Second-order bounds on the spatial extent of cis-FNNF

FNNF is a chain F–N–N–F with dihedral angle τ (0° is cis), with its middle bond along z, lying in the yz plane when planar. It has F–N = 1.38 Å, N–N = 1.22 Å, ∠FNN = 115° and τ = 0°. Ĥ is the Coulomb Hamiltonian of 10 electrons (22 more are frozen) in 8 orbitals: 1a₂² 5b₂² 7a₁² 6b₂² 2b₁² of Hartree–Fock (RHF) in cc-pVDZ, and the span of their 3 most occupied MP2 natural virtuals. Its rounded integrals define a finite-basis problem, not the continuum one. Energies are in Eh, with totals counted from E(RHF) = −307.596 Eh. The Fock levels are 1a₂ −0.720 (95% on F), 5b₂ −0.699 (96% on F), 7a₁ −0.603 (64% on N), 6b₂ −0.557 (62% on N), 2b₁ −0.554 (66% on N), 2a₂ 0.160 (95% on N), 8a₁ 0.320 (55% on N) and 7b₂ 0.614 (75% on N). Percentages are uncertified weights of orbitals on sets of like atoms and, below, of vectors in excitations i → a of the RHF determinant (only the largest are listed).

ψ is the lowest of 318 ¹A₁ states (in C₂v), and A is the spatial extent, Σr² over the 10 active electrons, about the centre of nuclear charge (in a₀²). Operators are projected on these states. Enclose ⟨A⟩ in ψ with a width quadratic in the error of the trial states φ: the normalized Møller–Plesset wavefunctions through a given order. A sharp floor under the second level may be used. Bounds are rounded outwards. Widths are taken from the printed bounds; other table entries, intermediate steps and diagnostics use unrounded values.

As exceptions, shares of the width and ratios quoted in the text come from the printed numbers. The bound s on the sine of φ's angle to ψ is rounded up.

The one-electron matrix of A has the rounded eigenvalues 4.2, 5.22, 6.13, 6.29, 7.24, 7.57, 7.75, 8.23. Filling the unrounded ones from either end with 5 pairs gives A₋ = 58.1 ≤ A ≤ A₊ = 74.2. The second ¹A₁ level (86% 7a₁ → 8a₁), rounded down, is β = 0.444. A verified Cholesky factorization of Ĥ − β plus a rank-one term proves that only ψ lies below it (this step needs the whole matrix, and is not timed below). Let E and a be the means in φ, r = (Ĥ − E)φ, σ = ‖r‖ and f = (A − a)φ. By Temple and Eckart, the sine of φ's angle to ψ is at most s = σ/√(σ² + (β − E)²).

For x ⊥ φ, subtracting [Ĥ, |x⟩⟨φ| − |φ⟩⟨x|] from A leaves ⟨A⟩ unchanged since ψ is an eigenstate (the hypervirial theorem). In φ, the mean becomes a′ = a − 2⟨r, x⟩ and the spread ρ = ‖f − Kx‖, where K is Ĥ − E projected off φ. Splitting ψ along and across φ then puts ⟨A⟩ between a′ ∓ 2sρ + s²(A∓ − a′ ∓ 2σ‖x‖), and solving Kx ≈ f removes the term linear in s.

Order 3 has E = −0.0513 and σ = 0.01550, so s = 0.01550/√(0.01550² + 0.4953²) ≈ 0.0313. It has a = 73.1701, ‖f‖ = 1.465 and ⟨r, f⟩ = 5.56×10⁻⁵. On f, K has mean 1.0688 and root mean square 1.1290, so the best multiple is x = (1.0688/1.1290²) f = 0.839 f, with ρ = 1.465×√(1 − (1.0688/1.1290)²) ≈ 0.472. With x minimizing ρ among m vectors f, Kf, …:
m | ms | ρ | ‖x‖ | a′ | 2sρ | lower | upper
0 | – | 1.47 | 0 | 73.1701 | 0.0916 | 73.06 | 73.27
1 | 1 | 0.472 | 1.23 | 73.1700 | 0.0295 | 73.125 | 73.201
2 | 4 | 0.169 | 1.48 | 73.1713 | 0.0105 | 73.145 | 73.183
4 | 7 | 0.0495 | 1.54 | 73.1719 | 0.00309 | 73.154 | 73.177
8 | 11 | 0.00544 | 1.55 | 73.1716 | 0.000341 | 73.156 | 73.173
16 | 15 | 4.09×10⁻⁵ | 1.55 | 73.1715 | 2.56×10⁻⁶ | 73.156 | 73.173

At m = 8 the bounds are 73.1716 − 0.000341 − 0.000978×(15.07 + 0.048) and 73.1716 + 0.000341 + 0.000978×(1.03 + 0.048). The two terms in ρ are then 4.0% of the width, against 87% at m = 0. The last x is 74% 6b₂ → 7b₂, 11% 1a₂ → 2a₂ and 4.0% 5b₂ → 7b₂, and its largest contributions to a′ − a are 0.0087 (6b₂ → 7b₂), −0.0035 (1a₂ → 2a₂) and −0.0022 (2b₁² → 2a₂²).

Diagonalization gives 73.170619, from which these errors are counted. Each row uses the first m within 15% of its best width, and the last column divides its width by 0.0732, the distance from RHF's 73.2438 to the uncertified true 73.1706 (A₋ or A₊ marks a bound no better than that):
φ | dimension | σ | s | error of a | of the last a′ | width at m = 0 | m used | lower | upper | relative width
RHF | 1 | 0.258 | 0.503 | 0.073 | 0.13 | 6.3 | 2 | 69.0 | 74.0 | 68
order 1 | 41 | 0.0848 | 0.171 | 0.0064 | 0.020 | 1.6 | 4 | 72.72 | 73.25 | 7.2
order 2 | 244 | 0.0333 | 0.0672 | 0.0029 | 0.0037 | 0.48 | 8 | 73.105 | 73.181 | 1.0
order 3 | 318 | 0.0155 | 0.0313 | −0.00050 | 0.00084 | 0.21 | 8 | 73.156 | 73.173 | 0.23
order 4 | 318 | 0.00773 | 0.0156 | −0.00039 | 0.00020 | 0.097 | 8 | 73.1670 | 73.1713 | 0.059
order 6 | 318 | 0.00200 | 0.00405 | −0.00014 | 1.3×10⁻⁵ | 0.025 | 16 | 73.17038 | 73.17065 | 0.0037
order 8 | 318 | 0.000529 | 0.00107 | −3.5×10⁻⁵ | 8.8×10⁻⁷ | 0.0063 | 16 | 73.170603 | 73.170622 | 0.00026

From order 1 to order 8, s falls 160-fold, the plain width 250-fold and the corrected one 28000-fold. The RHF value, 73.2437605, is first excluded by order 2, and order 8 proves that correlation in this space lowers ⟨A⟩ by 0.073138 to 0.073158 a₀². Of the uncertified shift, −0.073, changes of occupation (chiefly 6b₂ −0.020, 2b₁ −0.053, 2a₂ +0.060, 8a₁ +0.016 and 7b₂ +0.013) supply −0.129. The other 0.056 is off-diagonal, A_pq times the density matrix, with its largest terms from 6b₂–7b₂ (2×0.967×0.0420 ≈ 0.081) and 1a₂–2a₂ (2×0.253×(−0.0545) ≈ −0.028).

Changing N–N from 1.22 Å, with new orbitals, order 8 gives:
N–N | RHF | range | s | m | ρ | a′ | lower | upper
1.10 Å | 69.865 | [56.7, 70.3] | 0.0014 | 16 | 3.7×10⁻⁵ | 69.827861 | 69.827837 | 69.827862
1.30 Å | 75.641 | [59.5, 77] | 0.00098 | 16 | 3.5×10⁻⁵ | 75.524725 | 75.524709 | 75.524727

So ⟨A⟩ rises at each step from 1.10 Å to 1.30 Å.